Testing the harmonic approximation for a linear rotor in an axial field

(a) A linear rotor has H = L² + V with V = −4 cos θ − 4 cos²θ, in units of its rotational constant. E₀ is its lowest energy. Let C be the estimate of E₀ from the harmonic approximation at the minimum of V. Prove or refute the claim E₀ ≥ C.
(b) As in (a), with V = −4 cos θ − 10 cos²θ.
(c) As in (a), with V = −4 cos θ − 16 cos²θ.

Bounds are rounded outwards (lower ones down, upper ones up), and in the proof C is rounded towards E₀. Gaps and percentages come from the rounded numbers as printed.

(a) The ground state has no node, so work among functions of θ alone. Here ∇²ψ = ψ″ + ψ′ cot θ, with weight sin θ. With c = cos θ ∈ [−1, 1], V = −4c² − 4c.

V is least at θ = 0, where V ≈ −8 + 6θ², a 2-dimensional oscillator. So C = −8 + 2√6 > −3.11.

Take ψ = 1 + 3c/2, so that ψ′ = −(3/2) sin θ. Averaging over the normalized measure, ⟨cⁿ⁺²⟩/⟨cⁿ⟩ = (n + 1)/(n + 3) and odd moments vanish, so ⟨c²⟩ = 1/3 and ⟨c⁴⟩ = 1/5. Then
  norm = ⟨9c²/4 + 3c + 1⟩ = 3/4 + 1 = 7/4
  kinetic = ⟨−9c²/4 + 9/4⟩ = −3/4 + 9/4 = 3/2
  potential = ⟨−9c⁴ − 21c³ − 16c² − 4c⟩ = −9/5 − 16/3 = −107/15
and E₀ ≤ (3/2 − 107/15)/(7/4) = −338/105 < −3.21. That is less than C, so the claim is false.

A valid lower bound. For real W(θ), integrating ‖ψ′ + Wψ‖² by parts gives H = A†A + U, with A = d/dθ + W and U = V + div W − W², where div W = W′ + W cot θ. As A†A ≥ 0, E₀ ≥ inf U, and a number lies under U if the difference can be written with no negative term. With W = a sin θ, U = (a² − 4)c² + (2a − 4)c − a², and inf U is largest near a = 2.00. For W = 2 sin θ,
  div W = 4c and W² = 4 − 4c²
  U = −4
so E₀ ≥ −4.

So −4.00 ≤ E₀ ≤ −3.21, a gap of 20% of the zero-point energy (4.00). Numerically (uncertified) E₀ ≈ −4.000. On the same scale the lower bound misses it by under 0.1%, and the upper by 20%. C ≈ −3.101 lies above the numerical E₀ by 22% of that scale.

(b) With c = cos θ ∈ [−1, 1], V = −10c² − 4c.

V is least at θ = 0, where V ≈ −14 + 12θ², a 2-dimensional oscillator. So C = −14 + 2√12 = 4√3 − 14 > −7.08.

Take ψ = 1 + 6c + 7c², so that ψ′ = (−14c − 6) sin θ. Averaging over the normalized measure, ⟨cⁿ⁺²⟩/⟨cⁿ⟩ = (n + 1)/(n + 3) and odd moments vanish, so ⟨c²⟩ = 1/3, ⟨c⁴⟩ = 1/5 and ⟨c⁶⟩ = 1/7. Then
  norm = ⟨49c⁴ + 84c³ + 50c² + 12c + 1⟩ = 49/5 + 50/3 + 1 = 412/15
  kinetic = ⟨−196c⁴ − 168c³ + 160c² + 168c + 36⟩ = −196/5 + 160/3 + 36 = 752/15
  potential = ⟨−490c⁶ − 1036c⁵ − 836c⁴ − 320c³ − 58c² − 4c⟩ = −70 − 836/5 − 58/3 = −3848/15
and E₀ ≤ (752/15 − 3848/15)/(412/15) = −774/103 < −7.51. That is less than C, so the claim is false.

A valid lower bound. With W = (bc + a) sin θ, U = b²c⁴ + 2abc³ + (a² − b² + 3b − 10)c² + (−2ab + 2a − 4)c − a² − b, and inf U is largest near a = 2.06 and b = 0.912. For W = (c + 2) sin θ,
  div W = 3c² + 4c − 1 and W² = −c⁴ − 4c³ − 3c² + 4c + 4
  U = c⁴ + 4c³ − 4c² − 4c − 5
  U + 25/3 = c⁴ + 4c³ − 4c² − 4c + 10/3 = (c − 5/6)²[(c + 1)(c + 14/3) + 1/12] + (5/144 − c/54) ≥ 0
so E₀ ≥ −25/3 > −8.34.

So −8.34 ≤ E₀ ≤ −7.51, a gap of 14% of the zero-point energy (5.94). Numerically (uncertified) E₀ ≈ −8.057. On the same scale the lower bound misses it by 4.8%, and the upper by 9.2%. C ≈ −7.072 lies above the numerical E₀ by 17% of that scale.

(c) With c = cos θ ∈ [−1, 1], V = −16c² − 4c.

V is least at θ = 0, where V ≈ −20 + 18θ², a 2-dimensional oscillator. So C = −20 + 2√18 = 6√2 − 20 > −11.52.

Take ψ = 1 + 7c + 44c² + 45c³, so that ψ′ = (−135c² − 88c − 7) sin θ. Averaging over the normalized measure, ⟨cⁿ⁺²⟩/⟨cⁿ⟩ = (n + 1)/(n + 3) and odd moments vanish, so ⟨c²⟩ = 1/3, ⟨c⁴⟩ = 1/5, ⟨c⁶⟩ = 1/7 and ⟨c⁸⟩ = 1/9. Then
  norm = ⟨2025c⁶ + 3960c⁵ + 2566c⁴ + 706c³ + 137c² + 14c + 1⟩ = 2025/7 + 2566/5 + 137/3 + 1 = 89161/105
  kinetic = ⟨−18225c⁶ − 23760c⁵ + 8591c⁴ + 22528c³ + 9585c² + 1232c + 49⟩ = −18225/7 + 8591/5 + 3195 + 49 = 82552/35
  potential = ⟨−32400c⁸ − 71460c⁷ − 56896c⁶ − 21560c⁵ − 5016c⁴ − 772c³ − 72c² − 4c⟩ = −3600 − 8128 − 5016/5 − 24 = −63776/5
and E₀ ≤ (82552/35 − 63776/5)/(89161/105) < −12.24. That is less than C, so the claim is false.

A valid lower bound. With W = (bc + a) sin θ, U = b²c⁴ + 2abc³ + (a² − b² + 3b − 16)c² + (−2ab + 2a − 4)c − a² − b, and inf U is largest near a = 2.09 and b = 1.65. For W = (5c/3 + 2) sin θ,
  div W = 5c² + 4c − 5/3 and W² = −25c⁴/9 − 20c³/3 − 11c²/9 + 20c/3 + 4
  U = 25c⁴/9 + 20c³/3 − 88c²/9 − 20c/3 − 17/3
  U + 323/25 = (c − 9/10)²[(c + 1)(25c/9 + 80/9) + 5/76] + (1/57)(c + 1/20)² ≥ 0
so E₀ ≥ −323/25 = −12.92.

So −12.92 ≤ E₀ ≤ −12.24, a gap of 9.1% of the zero-point energy (7.48). Numerically (uncertified) E₀ ≈ −12.520. On the same scale the lower bound misses it by 5.3%, and the upper by 3.7%. C ≈ −11.515 lies above the numerical E₀ by 13% of that scale.